A waveguide of width 3 with two bulges

x | 0 | 4 | 10 | 12 | 14 | 17 | 19 | 25 | 28
ceiling | 3 | 5 | 7 | 4 | 3 | 5 | 3 | 1 | 1
floor | 0 | 0 | 1 | 0 | 1 | 1 | 0 | −1 | −2

Two hard walls run straight between these heights, and level beyond them. Bound the eigenvalues λₙ of −∇² below the continuum.

Bounds are rounded outwards (lower ones down, upper ones up), and all levels with the potential V are rounded down. Gaps and percentages come from the printed numbers.

The continuum's edge is π²/9 = 1.096623. A cross-section of width w costs at least V = π²/w², so the lowest level of −f″ + Vf is a lower bound. Trial states f(x) times the local transverse ground state instead see W = V + (π²(a² + ab + b²)/3 + (a − b)²/4)/w², where a and b are the floor's and ceiling's slopes. So every level of −f″ + Wf is an upper bound (Born–Huang).

x | w | a, b | Ww²
0 to 4 | 3 to 5 | 0, 1/2 | 13π²/12 + 1/16 = 10.75
4 to 10 | 5 to 6 | 1/6, 1/3 | 115π²/108 + 1/144 = 10.52
10 to 12 | 6 to 4 | −1/2, −3/2 | 25π²/12 + 1/4 = 20.81
12 to 14 | 4 to 2 | 1/2, −1/2 | 13π²/12 + 1/4 = 10.94
14 to 17 | 2 to 4 | 0, 2/3 | 31π²/27 + 1/9 = 11.44
17 to 19 | 4 to 3 | −1/2, −1 | 19π²/12 + 1/16 = 15.69
19 to 25 | 3 to 2 | −1/6, −1/3 | 115π²/108 + 1/144 = 10.52
25 to 28 | 2 to 3 | −1/3, 0 | 28π²/27 + 1/36 = 10.26

At the energy edge − κ², the solution that decays on the left starts with f′/f = κ. By Sturm, a level lies lower exactly if f has a node or ends with f′/f < −κ. In unit steps, integrate with each step's least V at κ = 0.85, and with its largest W at κ = 0.78. The integration carries unrounded values.

to x | w there | least V | f′/f | largest W | f′/f
1 | 7/2 | 0.806 | 0.704 | 1.195 | 0.829
2 | 4 | 0.617 | 0.562 | 0.878 | 0.677
3 | 9/2 | 0.487 | 0.435 | 0.672 | 0.519
4 | 5 | 0.395 | 0.318 | 0.531 | 0.371
5 | 31/6 | 0.370 | 0.238 | 0.421 | 0.219
6 | 16/3 | 0.347 | 0.170 | 0.394 | 0.099
7 | 11/2 | 0.326 | 0.103 | 0.370 | −0.022
8 | 17/3 | 0.307 | 0.032 | 0.348 | −0.174
9 | 35/6 | 0.290 | −0.053 | 0.327 | −0.421
10 | 6 | 0.274 | −0.166 | 0.309 | −1.107
11 | 5 | 0.274 | −0.325 | 0.832 | −165.6
12 | 4 | 0.395 | −0.449 | 1.301 | node
13 | 3 | 0.617 | −0.384 | 1.216 | –
14 | 2 | 1.097 | 0.296 | 2.736 | –
15 | 8/3 | 1.388 | 0.870 | 2.861 | –
16 | 10/3 | 0.888 | 0.751 | 1.609 | –
17 | 4 | 0.617 | 0.575 | 1.030 | –
18 | 7/2 | 0.617 | 0.522 | 1.281 | –
19 | 3 | 0.806 | 0.618 | 1.743 | –
20 | 17/6 | 1.097 | 0.802 | 1.310 | –
21 | 8/3 | 1.229 | 0.904 | 1.479 | –
22 | 5/2 | 1.388 | 0.993 | 1.683 | –
23 | 7/3 | 1.579 | 1.086 | 1.932 | –
24 | 13/6 | 1.813 | 1.189 | 2.240 | –
25 | 2 | 2.102 | 1.305 | 2.629 | –
26 | 7/3 | 1.813 | 1.209 | 2.566 | –
27 | 8/3 | 1.388 | 1.032 | 1.885 | –
28 | 3 | 1.097 | 0.881 | 1.443 | –

The first ends above −0.85 with no node, so no level is below 0.3741. The second has a node, so λ₁ ≤ 0.4883. These and finer steps give these levels, where with V only the first is a bound:

step | levels with V | with W
1 | 0.3791, 0.5706, 0.8148, 0.9086, 1.0785 | 0.4725, 0.7591, 1.0861
1/4 | 0.3939, 0.6018, 0.8686, 0.9904 | 0.4548, 0.7169, 1.0286
1/32 | 0.3986, 0.6118, 0.8845, 1.0185 | 0.4502, 0.7059, 1.0113

Cutting off a lead 1.5 widths down with a Robin wall of coefficient κ leaves a tail that costs at least its threshold minus κ². So λₙ is at least the smaller of that and the cut region's n-th level, which finite elements bound by Lehmann–Goerisch. The same functions, with tails that decay at the rate κ, give upper bounds. Binding is the edge minus the upper bound.

n | κ | lower | upper | binding/edge | gap/binding
1 | 0.8128 | 0.435741 | 0.435742 | 60.3% | 0.00015%
2 | 0.6516 | 0.671880 | 0.671881 | 38.7% | 0.00024%
3 | 0.3766 | 0.954695 | 0.954698 | 12.9% | 0.0021%

Neumann cuts at x = 0 and 28 leave level 4 at or above 1.166, so exactly three levels lie below the edge. Of the binding energies of the first three, in steps of 1/32, V gives 106%, 114% and 149%, and W gives 98%, 92% and 60%. The stepped V also has one spurious level.